Quantum Max Cut on a graph with 7 vertices and 14 edges

On 7 qubits, hᵢⱼ = (1 − SWAPᵢⱼ)/2 projects on a singlet. Bound the top eigenvalue λ of Σ hᵢⱼ over the 14 edges 1–2, 1–5, 2–3, 2–5, 2–6, 2–7, 3–4, 3–5, 4–5, 4–6, 4–7, 5–6, 5–7, 6–7.

Bounds are rounded outwards (lower ones down, upper ones up). Percentages come from the printed bounds, and the share of λ that the matching achieves is rounded down.

Any state's score bounds λ from below. A maximum cut, {1,3,6,7} | {2,4,5}, misses 2–5, 4–5, 6–7, and scores 11/2 as a product state. Singlets on the matching 2–7, 3–4, 5–6 leave 1/4 on the other edges, and score 3 + 11/4 = 5.75.

From above, a star of d edges has Σh ≤ (d+1)/2, so the positive parts of 2⟨h⟩ − 1 form a fractional matching. Its dual, yᵢ + yⱼ ≥ 1 with y = 1/2 on every vertex, gives λ ≤ (14 + 3.5)/2 = 8.75.

Squares of Hermitian operators are nonnegative, and expand by h² = h and {hᵢⱼ, hᵢₖ} = (hᵢⱼ + hᵢₖ − hⱼₖ)/2.
  (8 − 4h₁₂ − 3(h₂₃ + h₂₆ + h₂₇) − 5h₂₅)² = 64 − 20h₁₂ − 16.5(h₂₃ + h₂₆ + h₂₇) − 22.5h₂₅ − 6(h₁₃ + h₁₆ + h₁₇) − 10h₁₅ − 7.5(h₃₅ + h₅₆ + h₅₇) − 4.5(h₃₆ + h₃₇ + h₆₇), weight 14
  (8 − 4h₂₃ − 5h₃₄ − 3h₃₅)² = 64 − 32h₂₃ − 37.5h₃₄ − 25.5h₃₅ − 10h₂₄ − 6h₂₅ − 7.5h₄₅, weight 2
  (2 − (h₃₄ + h₄₅ + h₄₆ + h₄₇))² = 4 − 1.5(h₃₄ + h₄₅ + h₄₆ + h₄₇) − 0.5(h₃₅ + h₃₆ + h₃₇ + h₅₆ + h₅₇ + h₆₇), weight 143
  (9 − 5h₁₅ − 2(h₃₅ + h₄₅) − 4(h₅₆ + h₅₇))² = 81 − 35h₁₅ − 17(h₃₅ + h₄₅) − 30(h₅₆ + h₅₇) − 5(h₁₃ + h₁₄) − 10(h₁₆ + h₁₇) − 2h₃₄ − 4(h₃₆ + h₃₇ + h₄₆ + h₄₇) − 8h₆₇, weight 4
  (3 − 2(h₁₂ + h₁₅ + h₂₅))² = 9 − 6(h₁₂ + h₁₅ + h₂₅), weight 3
  (3 − 2(h₂₆ + h₂₇ + h₆₇))² = 9 − 6(h₂₆ + h₂₇ + h₆₇), weight 11
  (3 − 2(h₄₆ + h₄₇ + h₆₇))² = 9 − 6(h₄₆ + h₄₇ + h₆₇), weight 11
The weighted sum is ≥ 0, with constant 14×64 + 2×64 + 143×4 + 4×81 + 3×9 + 11×9 + 11×9 = 2145. Dropping non-edges, each coefficient of −h should reach 297:
  1–2: 14×20 + 3×6 = 298
  1–5: 14×10 + 4×35 + 3×6 = 298
  2–3: 14×16.5 + 2×32 = 295, short by 2
  2–5: 14×22.5 + 2×6 + 3×6 = 345
  2–6, 2–7: 14×16.5 + 11×6 = 297
  3–4: 2×37.5 + 143×1.5 + 4×2 = 297.5
  3–5: 14×7.5 + 2×25.5 + 143×0.5 + 4×17 = 295.5, short by 1.5
  4–5: 2×7.5 + 143×1.5 + 4×17 = 297.5
  4–6, 4–7: 143×1.5 + 4×4 + 11×6 = 296.5, short by 0.5 each
  5–6, 5–7: 14×7.5 + 143×0.5 + 4×30 = 296.5, short by 0.5 each
  6–7: 14×4.5 + 143×0.5 + 4×8 + 2×11×6 = 298.5
Since h ≤ 1, λ ≤ (2145 + 5.5)/297 < 7.2408.

Diagonalization certifies 6.97299 ≤ λ ≤ 6.97300. Measured from the lower end, the stars are 25% off and these squares 3.8%. At level k of a hierarchy, a semidefinite program finds the best sum of squares of degree-k polynomials in Paulis or swaps:
  Pauli level 1 (16 moments): λ ≤ 9.5001, 36% off
  swap level 1 (81 moments): λ ≤ 6.97300, <0.001% off
  Pauli level 2 (81 moments): λ ≤ 6.97300, <0.001% off
  swap level 2 (141 moments, 0.8 s): λ ≤ 6.97300, <0.001% off

Total spin 7/2 scores 0. For each lower total spin S, the top eigenvalue, and its bound from swap level 1 with ⟨hS²⟩ = S(S+1)⟨h⟩ imposed:
  S = 5/2, irrep [6,1], dimension 7 − 1 = 6: 3.5; bound 3.501
  S = 3/2, irrep [5,2], dimension 21 − 7 = 14: x/2 ≈ 5.757, where x³ − 28x² + 256x − 762 = 0; bound 5.758
  S = 1/2, irrep [4,3], dimension 35 − 21 = 14: x/2 ≈ 6.973, where x³ − 33x² + 355x − 1245 = 0; bound 6.973
Only S = 1/2 has a bound reaching λ.

By the printed squares alone, the matching achieves 5.75/7.2408 ≥ 79.4% of λ.